Lehmann's bounds on four ¹Σg⁺ levels of CH₂⁶⁺ (line, R = 1.5 bohr)

Two electrons move in the continuum around fixed nuclei: H(1), C and H(2) lie on a line in that order, with spacing R, where R = 1.5. In atomic units Ĥ = h₁ + h₂ + 1/r₁₂, with h = −∇²/2 − 1/r_H(1) − 6/r_C − 1/r_H(2). Energies omit the nuclear repulsion, 2·6/1.5 + 1/3 ≈ 8.333. The point group is D∞h, of whose rotations about the z axis only multiples of 45° are used to sort the states. In the sector ¹Σg⁺ (totally symmetric), the levels are E₀ ≤ E₁ ≤ …, with each multiplet counted once. Enclose the lowest few together.

Energy bounds are rounded outwards (lower ones and ρ down, upper ones up), and certified gaps are rounded up. Heights above E₀ and their percentages come from the printed bounds.

The states of h below −1.61 are counted by the eigenvalues above 1 of its Birman–Schwinger kernel. Expanding that in 1950 Sturmians, with a bound on the rest, shows that eigenvalue number 31 is at most 0.932, so there are only 30: 6×σg + 4×σu + 4×πu + 2×πg + 2×δg + δu + φu. Gaussian orbitals |i⟩ approximate those, and 3×σu + 2×πu + 4×σg + πg + δg more, marked °, allow for correlation. Bounds on their residuals prove h ≥ Σ eᵢ|i⟩⟨i| − 1.61(1 − P), where P projects on all 45. These are the main ones used below, with their radius about the centre of charge, their mean inverse distance from each kind of centre (which shows where they sit) and their e:

orbital | √⟨r²⟩ | ⟨1/r_H(1)⟩ | ⟨1/r_C⟩ | e
1σg | 0.289 | 0.67 | 6.00 | −19.336
2σg | 1.08 | 0.71 | 1.49 | −5.864
3σg | 1.6 | 0.94 | 0.81 | −3.693
4σg | 2.1 | 0.48 | 0.74 | −2.921
5σg | 3.0 | 0.46 | 0.47 | −1.961
6σg | 3.6 | 0.34 | 0.45 | −1.746
7σg° | 1.9 | 1.05 | 1.02 | −0.467

Without repulsion a configuration has its bare energy, the sum of its e. A state with an electron outside P is only known to lie above −19.336 − 1.61 = −20.946, a ceiling on every bound from these orbitals. Bazley's projection restores part of the repulsion: by Cauchy–Schwarz, 1/r₁₂ is at least the operator that is (Q r₁₂ Q)⁻¹ on a set Q of configurations and 0 elsewhere, so that replacement lowers every level.

Alone in Q, a configuration is lifted by 1/⟨r₁₂⟩, which is less than its true ⟨1/r₁₂⟩, while the others stay at their bare energies. The lowest few are:

sector | configuration | bare | ⟨r₁₂⟩ | bare + 1/⟨r₁₂⟩ | ⟨1/r₁₂⟩
¹Σg⁺ | (1σg)² | −19.336 − 19.336 = −38.672 | 0.3646 | −35.93 | 3.75
¹Σg⁺ | 1σg 2σg | −19.336 − 5.864 = −25.200 | 1.031 | −24.23 | 1.38
¹Σg⁺ | 1σg 3σg | −19.336 − 3.693 = −23.029 | 1.533 | −22.38 | 0.796
¹Σg⁺ | 1σg 4σg | −19.336 − 2.921 = −22.257 | 2.004 | −21.76 | 0.702
¹Σg⁺ | 1σg 5σg | −19.336 − 1.961 = −21.297 | 2.804 | −20.94 | 0.465
¹Σg⁺ | 1σg 6σg | −19.336 − 1.746 = −21.082 | 3.380 | −20.79 | 0.430
¹Σg⁺ | 1σg 7σg° | −19.336 − 0.467 = −19.803 | 1.622 | −19.19 | 0.999

That projection supplies a ρ ≤ Eₙ. Take the lowest n Ritz functions ψ of K correlated Gaussians, with upper bounds λ and residuals r = (Ĥ − λ)ψ. If their matrix of (Ĥ − x)(Ĥ − ρ) has k negative eigenvalues, then at least k levels lie between x and ρ, so Eₙ₋ₖ > x. That is Lehmann's bound. Even with half its kinetic energy, h is certified to stay above −40. So with T the electrons' kinetic energy and any s > 0, Ĥ + c ≥ (T + s)/2 for c = 80 + s/2. Dividing the product by Ĥ + c gives a weighted bound, in which (ρ + c)μ takes the place of ‖r‖² when x is near λ, for a certified μ ≥ 2⟨r|(T + s)⁻¹|r⟩. For comparison, "one by one" estimates the gap from applying that to single functions from the top down, each taking as its ρ the better of the result for the level above and Bazley's bound on it.

¹Σg⁺ has 10·11/2 (σg⊗σg) + 7·8/2 (σu⊗σu) + 6·7/2 (πu⊗πu) + 3·4/2 (πg⊗πg) + 3·4/2 (δg⊗δg) + 1·2/2 (δu⊗δu) + 1·2/2 (φu⊗φu) = 118 configurations. With Q made from the lowest orbitals:

orbitals | size of Q | E₀ ≥ | E₁ ≥ | E₂ ≥ | E₃ ≥ | E₄ ≥
1 | 1 | −35.929 | −25.200 | −23.029 | −22.257 | −21.297
2 | 2 | −35.927 | −25.200 | −23.029 | −22.257 | −21.297
3 | 4 | −35.851 | −24.188 | −23.029 | −22.257 | −21.297
5 | 5 | −35.846 | −24.180 | −23.029 | −22.257 | −21.297
7 | 10 | −35.833 | −24.167 | −22.353 | −22.257 | −21.297
13 | 14 | −35.830 | −24.166 | −22.352 | −22.257 | −21.297
18 | 29 | −35.809 | −24.127 | −22.329 | −21.720 | −21.082
30 | 49 | −35.798 | −24.114 | −22.329 | −21.695 | ceiling
36 | 80 | −35.702 | −24.052 | −22.301 | −21.649 | ceiling
45 | 118 | −35.312 | −23.966 | −22.274 | −21.616 | ceiling

Take n = 4, ρ = −20.946, s = 20 and c = 90. In brackets is each Ritz value's gap to its weighted lower bound, with both rounded outwards:

K | λ₀ | λ₁ | λ₂ | λ₃ | seconds
8 | −34.392 (51.208) | −23.292 (42.320) | −21.617 (26.131) | −21.026 (19.486) | 0.5
16 | −35.030 (10.613) | −23.837 (13.462) | −22.038 (13.492) | −21.454 (5.753) | 0.8
32 | −35.060 (0.172) | −23.914 (0.908) | −22.229 (2.169) | −21.582 (2.488) | 1.9
64 | −35.072 (0.012) | −23.924 (0.057) | −22.253 (0.207) | −21.596 (0.228) | 5.3
128 | −35.0730 (0.0013) | −23.9258 (0.0047) | −22.255 (0.025) | −21.597 (0.038) | 17
256 | −35.073098 (0.000061) | −23.92595 (0.00063) | −22.2554 (0.0052) | −21.5974 (0.0042) | 63

At K = 256, the certified gaps compare with the estimates from the matrix's diagonal alone:

level | ‖r‖²/(ρ − λ) | unweighted gap | μ(ρ + c)/(ρ − λ) | weighted gap | one by one
E₀ | 8.63/14.127098 ≈ 0.61 | 3.6 | 1.22×10⁻⁵·69.054/14.127098 ≈ 6.0×10⁻⁵ | 0.000061 | 7.2×10⁻⁵
E₁ | 9.64/2.97995 ≈ 3.2 | 12 | 2.69×10⁻⁵·69.054/2.97995 ≈ 0.00062 | 0.00063 | 0.0011
E₂ | 12.4/1.3094 ≈ 9.5 | 9.5 | 9.75×10⁻⁵·69.054/1.3094 ≈ 0.0051 | 0.0052 | 0.010
E₃ | 11.1/0.6514 ≈ 17 | 5.6 | 3.89×10⁻⁵·69.054/0.6514 ≈ 0.0041 | 0.0042 | 0.0041

Unweighted, λ − ‖r‖²/(ρ − λ) is lower for the top function (about −38.60) than for the first (−35.68), and counting down from ρ gives the lowest bound to E₀.

level | leading configurations (uncertified) | best enclosure | height above E₀
E₀ | (1σg)² 99% | [−35.073159, −35.073098] | —
E₁ | 1σg 2σg 95% | [−23.92658, −23.92595] | [11.146518, 11.147209] (±0.0031%)
E₂ | 1σg 3σg 96% | [−22.2606, −22.2554] | [12.812498, 12.817759] (±0.021%)
E₃ | 1σg 4σg 91%, 1σg 6σg 5% | [−21.6016, −21.5974] | [13.471498, 13.475759] (±0.016%)